Random springs in a harmonic triangular lattice: the zero-point energy

Atoms of mass 1 (A) and 2 (B) on an infinite triangular lattice whose B atoms form a kagome net, with A atoms in its hexagons move in two dimensions. A spring along the unit vector d costs ½K(d·(x_i − x_j))², with K = 1 to first neighbours (3 springs per atom). Independently, with probability 2/3, each spring has its stiffness multiplied by 1/9.
Bound the quantum ground-state energy per atom, e, with ħ = 1.

Bounds and ranges, including those in percent, are rounded outwards (lower ends down, upper ends up). Gaps and other percentages come from the printed bounds.

Let ξ = 1 or 1/9 be the factor on a spring's stiffness, so that ξ_k = ⟨ξᵏ⟩ = 11/27, 83/243, 731/2187, 6563/19683. With D the force-constant matrix in mass-weighted coordinates, e = ½ tr √D per atom. This is 1.2808 to 1.2810 if every ξ = 1, and 0.4269 to 0.4270 if every ξ = 1/9. It is jointly concave in the ξ's and, as a trace norm, jointly convex in their square roots. By Jensen's inequality, the uniform crystal with ξ = 11/27 gives e ≤ 0.818, and that with ξ = 25/81 = ⟨√ξ⟩² gives e ≥ 0.711. The latter is also the energy of two pure domains, up to rounding.

At most μ₀ = 2 modes per atom can have ω > 0. The moments μ_k = tr Dᵏ per atom are sums over closed walks on the springs. Staying on one has the weight K(1/m_i + 1/m_j), and stepping to another at the same atom ±K/m times the cosine of their angle. Using one spring j times brings a factor ξ_j:
μ₁ = (15/4)ξ₁ = 55/36
μ₂ = (39/8)ξ₂ + (21/4)ξ₁² = 4931/1944
μ₃ = (105/16)ξ₃ + (171/8)ξ₁ξ₂ + (285/64)ξ₁³ ≈ 5.469081
μ₄ = (291/32)ξ₄ + (159/4)ξ₁ξ₃ + (2805/128)ξ₂² + (2703/64)ξ₁²ξ₂ − (39/128)ξ₁⁴ ≈ 13.38775

Now 2e sums ω over the modes, and μ_k sums ω²ᵏ. By Hölder's inequality, e ≤ ½√(μ₀μ₁) ≤ 0.8741 and e ≥ ½√(μ₁³/μ₂) ≥ 0.5928. Polynomials that are nonnegative for ω ≥ 0 and have no odd power beyond ω, summed over the modes, do better:
(ω − 0.5)²(ω − 1.5)²(ω² + 4ω + 4.75) = ω⁶ − 5.75ω⁴ + 14.6875ω² − 12ω + 2.671875 ≥ 0, so 24e ≤ 2.671875μ₀ + 14.6875μ₁ − 5.75μ₂ + μ₃, or e ≤ 0.7778.
ω(ω − 1)²(ω − 1.5)²(124ω³ + 620ω² + 1111ω + 750) = 124ω⁸ − 842ω⁶ + 2155.75ω⁴ − 3125.25ω² + 1687.5ω ≥ 0, so 3375e ≥ 3125.25μ₁ − 2155.75μ₂ + 842μ₃ − 124μ₄, or e ≥ 0.6671.

Such polynomials with n double roots need the moments up to μ_2n, and the best roots are Gauss nodes. The moments are exact, from an expansion in the fluctuations of ξ with the listed number of terms.
n | μ_2n/μ_(2n−1) | terms | e ≥ | e ≤ | gap/upper bound | seconds from n − 1 to n
2 | 2.45 | 2640 | 0.672 | 0.777 | 14% | 0.005
3 | 2.82 | 29748 | 0.708 | 0.759 | 6.7% | 0.04
4 | 3.04 | 311240 | 0.7261 | 0.7527 | 3.5% | 0.6
5 | 3.19 | 3139544 | 0.7341 | 0.7504 | 2.2% | 8
In all, 0.7341 ≤ e ≤ 0.7504.

The random mixture lies 3.1% to 5.5% above two pure domains. At other probabilities, with n = 4 or the domains for the lower bound:
probability | μ₁ | μ₂ | e ≥ | e ≤ | excess over domains
0.1 | 41/12 | 5251/600 | 1.2025 | 1.2137 | 0.5% to 1.6%
0.25 | 35/12 | 493/72 | 1.0875 | 1.1030 | 1.8% to 3.4%
0.5 | 25/12 | 883/216 | 0.8766 | 0.9002 | 2.6% to 5.5%
0.75 | 1.25 | 133/72 | 0.6489 | 0.6757 | 1.3% to 5.6%
0.9 | 0.75 | 451/600 | 0.5122 (domains) | 0.5316 | at most 3.8%